Spectral gap of a quantum graph with ten vertices and 14 wires

The wires are AH, AI, BC, BE, BF, CD, CF, DF, HJ of length 1; AB, DE, DG, EG, GH of length 2. The Hamiltonian is −d²/dx², with ψ continuous and outgoing slopes that add up to zero at each vertex, so λ₁ = 0. Bound the gap λ₂. Then enclose the next levels.

Bounds are rounded outwards (lower ones down, upper ones up). Percentages and ratios come from the printed bounds.

Cutting AI or HJ disconnects the graph, so rearrangement compares it only with an interval of the same length 19 (Nicaise): λ₂ ≥ π²/361 ≥ 0.0273.

From above, take ψ linear on each wire, with A = 8, B = −3, C = −5, D = −5, E = −4, F = −5, G = 0, H = 9, I = 9, J = 10.

wire | ℓ | ∫ψ′² | ∫ψ | ∫ψ²
AB | 2 | 121/2 | 5 | 98/3
AH | 1 | 1 | 17/2 | 217/3
AI | 1 | 1 | 17/2 | 217/3
BC | 1 | 4 | −4 | 49/3
BE | 1 | 1 | −7/2 | 37/3
BF | 1 | 4 | −4 | 49/3
CD | 1 | 0 | −5 | 25
CF | 1 | 0 | −5 | 25
DE | 2 | 1/2 | −9 | 122/3
DF | 1 | 0 | −5 | 25
DG | 2 | 25/2 | −5 | 50/3
EG | 2 | 8 | −4 | 32/3
GH | 2 | 81/2 | 9 | 54
HJ | 1 | 1 | 19/2 | 271/3
all | 19 | 134 | −4 | 1529/3

With its mean removed, λ₂ ≤ 134/(1529/3 − (−4)²/19) = 7638/29003 ≤ 0.2634.

On all such functions, ∫ψ′² − 0.24∫ψ² has the diagonal (2.18, 3.1, 2.76, 2.52, 1.6, 2.76, 1.02, 2.18, 0.92, 0.92) and the off-diagonals −1.04 for ℓ = 1 and −0.58 for ℓ = 2. Of its pivots 2.18, 2.95, 2.39, 2.07, 0.912, −1.26, 1.90, 1.69, 0.334, 0.097, one is negative, so these functions' gap exceeds 0.24. The rest of a general ψ vanishes at the vertices, adds its energy without a cross term, and costs at least π²/4. By Cauchy–Schwarz, 1/λ₂ ≤ 1/0.24 + 4/π², so λ₂ ≥ 0.2187. Dividing the wires into equal elements, the same two arguments give:

length | nodes | lower | upper | width/upper | time
1 | 15 | 0.2521 | 0.2588 | 2.6% | 2 ms
1/2 | 34 | 0.2530 | 0.2548 | 0.71% | 3 ms
1/4 | 72 | 0.25331 | 0.25373 | 0.17% | 6 ms
1/8 | 148 | 0.25336 | 0.25348 | 0.047% | 20 ms

On a wire of length ℓ, a solution of energy k² is fixed by its end values, which allows an exact count. The number of levels below k² is Σ⌊kℓ/π⌋ plus the number of negative Gaussian pivots of the vertex matrix with diagonal Σ cot kℓ and off-diagonals −1/sin kℓ.

Here every kℓ is below π, so only the pivots count.

k | pivots, A to J | count
0.50337 | 4.26, 5.75, 4.70, 3.98, 1.64, −3.43, 3.35, 3.21, 0.597, 5.9×10⁻⁵ | 1
0.50338 | 4.26, 5.75, 4.70, 3.98, 1.64, −3.43, 3.35, 3.21, 0.597, −4.1×10⁻⁵ | 2

The count alone gives 0.253381 ≤ λ₂ ≤ 0.253392, and its lower bound is 9.3 times the first one.

The same count encloses the next levels, here beside Friedlander's lower bound (nπ/38)² and the levels ((n − 1)π/19)² of an interval, which are no bound in general.

n | Friedlander | interval | lower | upper
3 | 0.0615 | 0.109 | 0.5363 | 0.5364
4 | 0.109 | 0.246 | 0.9770 | 0.9771
5 | 0.170 | 0.437 | 1.219 | 1.220
6 | 0.246 | 0.683 | 1.457 | 1.458
7 | 0.334 | 0.984 | 2.236 | 2.237
8 | 0.437 | 1.34 | 2.467 | 2.468
9 | 0.553 | 1.75 | 3.321 | 3.322
10 | 0.683 | 2.21 | 3.650 | 3.651
11 | 0.827 | 2.73 | 4.131 | 4.132
12 | 0.984 | 3.31 | 4.712 | 4.713